Density-matrix bounds for isocyanoethylene (H₂CCHNC) as the C1–C2 bond stretches, (4e, 4o)

The model geometry is planar Cs, with these bond lengths in Å: C1–C2 1.33; C2–N 1.37; C3–N 1.18; C1–H1 1.09; C1–H2 1.09; C2–H3 1.10. Angles: C2–N–C3 180°, N–C2–C1 125°, H3–C2–C1 122°, H1–C1–C2 121°, H2–C1–C2 120°. Dihedral: N–C2–C1–H1 0°. From there C1–C2 is set to r = 1.1, 1.33, 1.6, 1.9, 2.3, 2.7 and 3.3 Å, the pieces moving rigidly. At each point H is the Coulomb Hamiltonian of 4 electrons in the 4 natural orbitals of a ¹A′ CASSCF/cc-pVDZ solution, with 12 inner orbitals (11 a′, 1 a″) kept full. This finite model is defined by its integrals in double precision, and its lower bounds say nothing about the continuum.

Orbitals at 1.33 Å (Cs labels; main atomic weights):
1 (a′): σ(C1–C2); C1 2p 37%, C2 2p 35%
2 (a″): π(C1–C2); C1 2p 49%, C2 2p 48%
3 (a″): π*(C1–C2); C1 2p 50%, C2 2p 46%
4 (a′): σ*(C1–C2); C2 2s 26%, C1 2p 26%, C1 2s 23%

E(r) is H's lowest singlet eigenvalue, in millihartree (mEh) from −169.750 hartree. The correlation energy will mean its depth below the restricted Hartree–Fock solution of H that is reached from Φ, the closed-shell determinant of these orbitals with most weight in that state. How do the lower bounds hold up along this path, and do MP2 or coupled cluster fall below them?

Energy bounds are rounded outwards (lower ones down, upper ones up), and MP2, CCSD and CCSD(T) energies towards E. The bounds' gaps, and the percentages that follow, come from the printed numbers, and are rounded up where marked ≤.

⟨H⟩ is linear in the one- and two-electron density matrices (the moments), so its minimum under conditions that every state obeys is a lower bound, here certified in interval arithmetic. The minimizing moments are called the optimum. With annihilators a, occupations n = a†a and their total N, ⟨B†B⟩ ≥ 0 for any linear combination B of monomials aa (D), a†a† (Q) or a†a (G). For aaa (T1) or a†aa (T2), the three-electron terms cancel in ⟨B†B + BB†⟩ ≥ 0. The moments are spin-invariant, and obey the sum rules ⟨X(N − 4)⟩ = ⟨XS_z⟩ = 0 for X = 1 or a†a.

Full CI gives the trial state Ψ (¹A′), which is numerically exact, so the gaps below are the lower bounds' own slack.
r | natural occupations | weight of Φ | correlation energy | E ≤
1.1 Å | 1.99 1.97 0.03 0.01 | 0.98 | 37.3 | 58.971
1.33 Å | 1.98 1.93 0.07 0.02 | 0.96 | 54.5 | −54.312
1.6 Å | 1.96 1.85 0.15 0.04 | 0.91 | 81.0 | −14.601
1.9 Å | 1.92 1.70 0.30 0.08 | 0.82 | 119 | 66.652
2.3 Å | 1.77 1.41 0.59 0.23 | 0.62 | 181 | 146.120
2.7 Å | 1.52 1.18 0.82 0.49 | 0.42 | 204 | 182.030
3.3 Å | 1.22 1.05 0.95 0.78 | 0.26 | 211 | 196.072

Lower bounds, with each gap as a share of the correlation energy:
r | DQ | DQG | DQG+T1 | DQG+T1+T2
1.1 Å | 0.2 (158%) | 58.460 (1.4%) | 58.846 (0.34%) | 58.970 (≤ 0.0027%)
1.33 Å | −151.6 (179%) | −55.521 (2.2%) | −54.646 (0.61%) | −54.317 (0.0092%)
1.6 Å | −176.4 (200%) | −17.47 (3.5%) | −15.382 (0.96%) | −14.737 (0.17%)
1.9 Å | −186 (212%) | 61.38 (4.4%) | 65.385 (1.1%) | 66.208 (0.37%)
2.3 Å | −241 (214%) | 141.57 (2.5%) | 144.970 (0.64%) | 145.640 (0.27%)
2.7 Å | −311 (242%) | 177.99 (2.0%) | 181.665 (0.18%) | 181.884 (0.072%)
3.3 Å | −379 (273%) | 195.043 (0.49%) | 196.052 (0.0095%) | 196.057 (0.0071%)
mean seconds | 0.01 | 0.02 | 0.02 | 0.05

Next is the DQG optimum, uncertified. An eigenvalue is the least value of a condition's mean square over B with coefficients of norm 1 (– if above −10⁻⁵).
r | DQG gap | largest difference from Ψ's occupations | T1 eigenvalue | T2 eigenvalue | gap closed by T1
1.1 Å | 0.511 | 0.0010 | −0.0014 | −0.0024 | 76%
1.33 Å | 1.209 | 0.0038 | −0.0028 | −0.0048 | 72%
1.6 Å | 2.869 | 0.010 | −0.0051 | −0.0090 | 73%
1.9 Å | 5.272 | 0.0059 | −0.011 | −0.018 | 76%
2.3 Å | 4.55 | 0.0096 | −0.020 | −0.033 | 75%
2.7 Å | 4.04 | 0.034 | −0.046 | −0.077 | 91%
3.3 Å | 1.029 | 0.038 | −0.066 | −0.11 | 98%

At 1.33 Å, Ψ has the leading weights |2200⟩ 0.957, |2020⟩ 0.030, |1111⟩ 0.0095 (digits are occupations of that point's natural orbitals, in order). The DQG optimum violates T1, for example on orbitals 1 [σ(C1–C2)], 2 [π(C1–C2)] and 3 [π*(C1–C2)]. Take B₁ = a₃↑a₂↑a₁↓ and B₂ = a₃↓a₂↑a₁↑ (braces are anticommutators).
rounded mean of | Ψ | DQG
{B₁†, B₁} = n₁↓n₂↑n₃↑ + (1−n₁↓)(1−n₂↑)(1−n₃↑) = 1 − n₁↓ − n₂↑ − n₃↑ + n₁↓n₂↑ + n₁↓n₃↑ + n₂↑n₃↑ | 0.00125 | 0.00054
{B₂†, B₂} = n₁↑n₂↑n₃↓ + (1−n₁↑)(1−n₂↑)(1−n₃↓) | 0.00193 | −0.00015
{B₁†, B₂} = [n₂↑ + (1−n₂↑)]a†₁↓a†₃↑a₃↓a₁↑ = a†₁↓a†₃↑a₃↓a₁↑ | 0.00155 | 0.00224
The last column's −0.00015 for B₂ is already impossible, and the cross term makes it worse. For B = B₁ − B₂, ⟨B†B + BB†⟩ = 0.00054 − 0.00015 − 2×0.00224 = −0.00409, against 0.00008 in Ψ. Alone, this 2×2 block gives E ≥ −55.475, closing 3.8% of the gap.

At 1.9 Å, where the DQG gap is largest in mEh, Ψ has the leading weights |2200⟩ 0.818, |2020⟩ 0.126, |1111⟩ 0.030. The DQG optimum violates T1, for example on orbitals 1 [σ(C1–C2)], 2 [π(C1–C2)], 3 [π*(C1–C2)] and 4 [σ*(C1–C2)]. Take B₁ = a₄↑a₁↓a₁↑ and B₂ = a₃↓a₂↑a₁↑.
rounded mean of | Ψ | DQG
{B₁†, B₁} = n₁↑n₁↓n₄↑ + (1−n₁↑)(1−n₁↓)(1−n₄↑) = 1 − n₁↑ − n₁↓ − n₄↑ + n₁↑n₁↓ + n₁↑n₄↑ + n₁↓n₄↑ | 0.001 | 0.000
{B₂†, B₂} = n₁↑n₂↑n₃↓ + (1−n₁↑)(1−n₂↑)(1−n₃↓) | 0.001 | −0.001
{B₁†, B₂} = [n₁↑ + (1−n₁↑)]a†₁↓a†₄↑a₃↓a₂↑ = a†₁↓a†₄↑a₃↓a₂↑ | −0.001 | −0.005
The last column's −0.001 for B₂ is already impossible, and the cross term makes it worse. For B = B₁ + B₂, ⟨B†B + BB†⟩ = 0.000 − 0.001 − 2×0.005 = −0.011, against 0.000 in Ψ. Alone, this 2×2 block gives E ≥ 63.02, closing 31% of the gap.

At 3.3 Å, Ψ has the leading weights |2200⟩ 0.264, |1111⟩ 0.230, |2020⟩ 0.229. The DQG optimum violates T1, for example on orbitals 1 [σ(C1–C2)], 2 [π(C1–C2)], 3 [π*(C1–C2)] and 4 [σ*(C1–C2)]. Take B₁ = a₃↓a₃↑a₁↑ and B₂ = a₄↓a₃↑a₂↑.
rounded mean of | Ψ | DQG
{B₁†, B₁} = n₁↑n₃↑n₃↓ + (1−n₁↑)(1−n₃↑)(1−n₃↓) = 1 − n₁↑ − n₃↑ − n₃↓ + n₁↑n₃↑ + n₁↑n₃↓ + n₃↑n₃↓ | 0.374 | 0.485
{B₂†, B₂} = n₂↑n₃↑n₄↓ + (1−n₂↑)(1−n₃↑)(1−n₄↓) | 0.154 | 0.009
{B₁†, B₂} = [n₃↑ + (1−n₃↑)]a†₁↑a†₃↓a₄↓a₂↑ = a†₁↑a†₃↓a₄↓a₂↑ | −0.238 | −0.165
In the last column the cross term's size exceeds the Cauchy–Schwarz limit √(0.485×0.009) = 0.066. For B = B₁ + 2B₂, ⟨B†B + BB†⟩ = 0.485 + 4×0.009 − 4×0.165 = −0.139, against 0.038 in Ψ. Alone, this 2×2 block gives E ≥ 195.370, closing 32% of the gap.

MP2, CCSD (iterated from the CISD amplitudes) and CCSD(T) are floating-point values for the same H, on the restricted Hartree–Fock solution that Φ relaxes to. A value below a lower bound is marked with the first rung that shows it. A – means that the method was not run, the reference being too poor, or did not converge. Unmarked values lie above E.
r | HOMO–LUMO gap (hartree) | MP2 | CCSD | CCSD(T)
1.1 Å | 0.88 | 67.9 | 59.001 | 59.001
1.33 Å | 0.66 | −40.6 | −54.172 | −54.173
1.6 Å | 0.49 | 5.8 | −14.03 | −14.03
1.9 Å | 0.37 | 94.9 | 68.30 | 68.26
2.3 Å | 0.28 | 231.1 | 151.3 | 122.1 < DQG
2.7 Å | 0.28 | 374.7 | – | –
3.3 Å | 0.33 | 401.6 | – | –
CCSD(T) is below this H's exact energy at 2.3 Å, by at least 145.640 − 122.1 = 23.54 mEh (13% of the correlation energy).

One point's lower bound and another's upper bound enclose E(3.3 Å) − E(1.33 Å), which the trial energies put at 250.384.
conditions | at least | at most | width over that
DQG | 195.043 − (−54.312) = 249.355 | 196.072 − (−55.521) = 251.593 | 0.89%
DQG+T1 | 196.052 − (−54.312) = 250.364 | 196.072 − (−54.646) = 250.718 | 0.14%
DQG+T1+T2 | 196.057 − (−54.312) = 250.369 | 196.072 − (−54.317) = 250.389 | 0.0080%
DQG proves that 1.33 Å is the lowest of these points in this orbital space, whereas DQ cannot rule out 1.6 Å, 1.9 Å, 2.3 Å, 2.7 Å or 3.3 Å.